An electron in a plane with charges 1 and −2 at a separation of 2.5: a lower bound from the local energy, built term by term

An electron moves in the xz plane around two fixed point charges on the z axis: A, of charge 1, at z = −1.25, and B, of charge −2, at z = 1.25. Its distances are a from A and b from B. E is the ground-state energy. In atomic units, without the constant Coulomb energy between A and B,
  H = −∇²/2 + V, with V = 2/b − 1/a.
A large variational calculation gives E ≈ −1.19640 (computed), and the continuum starts at 0. The task is to prove a lower bound without a basis set.

Use the elliptic coordinates λ = 2(a + b)/5 and μ = 2(a − b)/5, and let p = λ² − μ², so that λ ≥ 1, −1 ≤ μ ≤ 1 and V = 4λ/(5p) + 12μ/(5p). The lowest state is unique and has no nodes, so it is a function of λ and μ. With Δ = ∇²,
  |∇λ|² = 16(λ² − 1)/(25p), |∇μ|² = 16(1 − μ²)/(25p), ∇λ·∇μ = 0, Δλ = 16λ/(25p), Δμ = −16μ/(25p).

The local energy of φ = exp(−S) is
  W = Hφ/φ = V + ΔS/2 − |∇S|²/2.
For any state ψ of this form, integration by parts gives ⟨ψ|H − W|ψ⟩ = ∫|∇ψ − ψ∇φ/φ|²/2 ≥ 0, so E ≥ inf W (Barta's inequality). Here S must be finite inside the region. It may have cusps, but no kink across a line, which would add a delta function to W. W is concave in the coefficients of S, so optimizing them is a convex problem with one constraint for each configuration, and only a few constraints are active. Adding a multiple of f to S changes W at the rate Δf/2 − ∇S·∇f. It can raise the best bound by at most its coefficient times the sum of these rates, weighted by the active constraints' Lagrange multipliers. Limits are for ε → 0⁺. Where W diverges, the constraint is that its leading coefficient is not negative, and the rates are those of that coefficient. The rates use the printed coefficients. Multipliers and optimized values are only computed. The multipliers add up to 1, apart from those where W diverges, and negligible ones are left out. “Proved” means that W ≥ the bound, with its denominators cleared, was verified rigorously for all configurations by Bernstein subdivision. Proved bounds are rounded down, and the gaps and their percentages come from the bounds and E as printed.

Start with S = αλ + βμ, for which
  W = −8α²(λ² − 1)/(25p) − 8β²(1 − μ²)/(25p) + 4(2α + 5)λ/(25p) + 4(15 − 2β)μ/(25p).
With β = 2.8 and α = 2.26, E ≥ −1.64 is proved, which leaves a gap of 0.44 to the computed E.
At the optimum, the active constraints are:
  (1) λ = 1/ε + 1, μ = 0 (far away, in the midplane): W → −8α²/25, multiplier 0.56
  (2) λ = 1, μ = −0.91 (between A and B, 0.11 from A): W = −8β²/25 + 3200α/1719 + 2912β/1719 − 13840/1719, multiplier 0.44
Constraint (1) lies on λ = 1/ε + 1, where
  W → −8α²/25.

Each new term comes from a scan of simple ones, with constants sized from the variational wave function. Every candidate in turn is added, with all the coefficients roughly optimized, and one is picked by how much of the gap it closes, with a penalty for a long Δf. The other candidates shown are sampled afterwards, favouring those that gain, but leaving out any that beat it or nearly tie. Pairs of the candidates shown are tried too, though some may be skipped. A pair is kept only if it looks clearly better than those tried that include the term picked and have no tiny coefficient. The search also tries dropping a term that it added earlier, or changing any constant in it. These tries are reported only when they are adopted.

Round 1. About 40 candidates are tried for a term γf, including these:
  f = ln(0.5 + λ − μ), Δf = 32/(25(1 + 2λ − 2μ)²(λ − μ)).
  f = ln(3 + λ), Δf = (16λ/(3 + λ) − 16(λ² − 1)/(3 + λ)²)/(25p).
  f = 1/λ², Δf = 32(2/λ² − 3/λ⁴)/(25p).
  f = ln(1.5 + μ), Δf = (16(μ² − 1)/(1.5 + μ)² − 16μ/(1.5 + μ))/(25p).
One more from the sample is left out, because its weighted sum of rates is unreliable.
With all the coefficients optimized again:
  f | rates at (1), (2) | weighted sum | best γ | bound
  ln(0.5 + λ − μ) | 0, 0.76 | 0.33 | 1.4 | −1.30
  ln(3 + λ) | 0, 0.47 | 0.21 | 3.4 | −1.24
  1/λ² | 0, −3.7 | −1.6 | −0.20 | −1.36
  ln(1.5 + μ) | 0, −1.1 | −0.48 | −0.074 | −1.60
Keep ln(3 + λ), so that S = αλ + βμ + γ ln(3 + λ).
With γ = 3.3, β = 2.57 and α = 1.63, E ≥ −1.242 is proved, which leaves a gap of 0.046.
At the optimum, the active constraints are:
  (1) λ = 1.312, μ = −0.91 (0.50 from A): multiplier 0.71
  (2) λ = 1, μ = −0.91 (between A and B, 0.11 from A): multiplier 0.29
Constraint (2) lies on λ = 1, where
  W = −8β²/25 + 2(4α + γ + 10)/(25(1 − μ²)) + 4(15 − 2β)μ/(25(1 − μ²)).

Round 2. About 35 candidates are tried for a term δf, including these:
  f = ln(1.5 − μ), Δf = (16μ/(1.5 − μ) − 16(1 − μ²)/(1.5 − μ)²)/(25p).
  f = μ⁵, Δf = 16(4μ³ − 5μ⁵)/(5p).
  f = μ³, Δf = 48(2μ − 3μ³)/(25p).
  f = 1/λ².
With all the coefficients optimized again:
  f | rates at (1), (2) | weighted sum | best δ | bound
  ln(1.5 − μ) | −0.015, −0.076 | −0.033 | −1.8 | −1.199
  μ⁵ | −0.90, −4.7 | −2.0 | −0.015 | −1.217
  μ³ | −0.31, −1.6 | −0.68 | −0.049 | −1.210
  1/λ² | 1.2, −3.7 | −0.22 | −0.0065 | −1.240
Keep ln(1.5 − μ), so that S = αλ + βμ + γ ln(3 + λ) + δ ln(1.5 − μ).
With δ = −1.8, γ = 3.3, β = 1.8558 and α = 1.5992, E ≥ −1.1992 is proved, which leaves a gap of 0.0028.
At the optimum, the active constraints are:
  (1) λ = 1.314, μ = −0.71 (0.76 from A): multiplier 0.97
  (2) λ = 1, μ = −0.71 (between A and B, 0.36 from A): multiplier 0.03
  (3) λ = 1, μ = ε − 1 (at A): εW → 4α/25 + 4β/25 + γ/25 − 8δ/125 − 4/5, multiplier 3.3

Round 3. About 30 candidates are tried for a term ηf, including these:
  f = 1/λ, Δf = 16(1/λ − 2/λ³)/(25p).
  f = μ²/(3 + λ), Δf = (32(1 − 2μ²)/(3 + λ) − 16λμ²/(3 + λ)² + 32μ²(λ² − 1)/(3 + λ)³)/(25p).
  f = μ²/(1 + λ), Δf = (32(1 − 2μ²)/(1 + λ) − 16λμ²/(1 + λ)² + 32μ²(λ² − 1)/(1 + λ)³)/(25p).
  f = λ/(0.5 + λ), Δf = (16λ/(0.5 + λ) + 16(2 − 3λ²)/(0.5 + λ)² + 32(λ³ − λ)/(0.5 + λ)³)/(25p).
With all the coefficients optimized again:
  f | rates at (1), (2), (3) | weighted sum | best η | bound
  1/λ | 0.49, −0.65, −0.16 | −0.072 | −0.025 | −1.19761
  μ²/(3 + λ) | 0.245, 0.584, −0.09 | −0.042 | no gain (meaning under about 1% of what is left to gain)
  μ²/(1 + λ) | 0.49, 1.1, −0.2 | −0.15 | no gain
  λ/(0.5 + λ) | −0.116, 0.143, 0.0356 | 0.0093 | 0.23 | −1.19746
Keep λ/(0.5 + λ), so that S = αλ + βμ + γ ln(3 + λ) + δ ln(1.5 − μ) + ηλ/(0.5 + λ).
With η = 0.23, δ = −1.8, γ = 2.38, β = 1.855 and α = 1.779, E ≥ −1.19751 is proved, which leaves a gap of 0.0011.
At the optimum, the active constraints are:
  (1) λ = 1.049, μ = −0.71 (0.42 from A): multiplier 0.47
  (2) λ = 1.5, μ = −1 (on the axis, 0.63 from A): multiplier 0.28
  (3) λ = 1.05, μ = −1 (on the axis, 0.063 from A): multiplier 0.15
  (4) λ = 1.5, μ = −0.7 (1.0 from A): multiplier 0.1
Constraint (2) lies on μ = −1, where
  W = 8ηλ/(25(0.5 + λ)(λ² − 1)) − 16η/(25(0.5 + λ)²) − 8ηλ²/(25(0.5 + λ)²(λ² − 1)) + 16ηλ/(25(0.5 + λ)³) + 8γλ/(25(3 + λ)(λ² − 1)) − 8γ/(25(3 + λ)²) + 4(10β − 4δ − 75)/(125(λ² − 1)) + 4(2α + 5)λ/(25(λ² − 1)) − 8(α + η/(0.5 + λ) − ηλ/(0.5 + λ)² + γ/(3 + λ))²/25.

Round 4. Try other constants in the term ln(1.5 − μ), written as ln(1 + k − μ):
  k = 0.1: −1.20442
  k = 0.2: −1.19661
  k = 1: −1.19850
Keep k = 0.2, so that S = αλ + βμ + γ ln(3 + λ) + δ ln(1.2 − μ) + ηλ/(0.5 + λ).
With η = 0.23, δ = −1.3934, γ = 2.38, β = 1.94227 and α = 1.77834, E ≥ −1.19662 is proved, which leaves a gap of 0.00022.

In all, S = 1.77834λ + 1.94227μ + 2.38 ln(3 + λ) − 1.3934 ln(1.2 − μ) + 0.23λ/(0.5 + λ)
gives E ≥ −1.19662. The gap is 0.050% of the first one, and 0.018% of the binding energy. Optimized, all the terms give −1.19661, and leaving out one that was added earlier would give:
  without ln(3 + λ): −1.253
  without ln(1.2 − μ): −1.240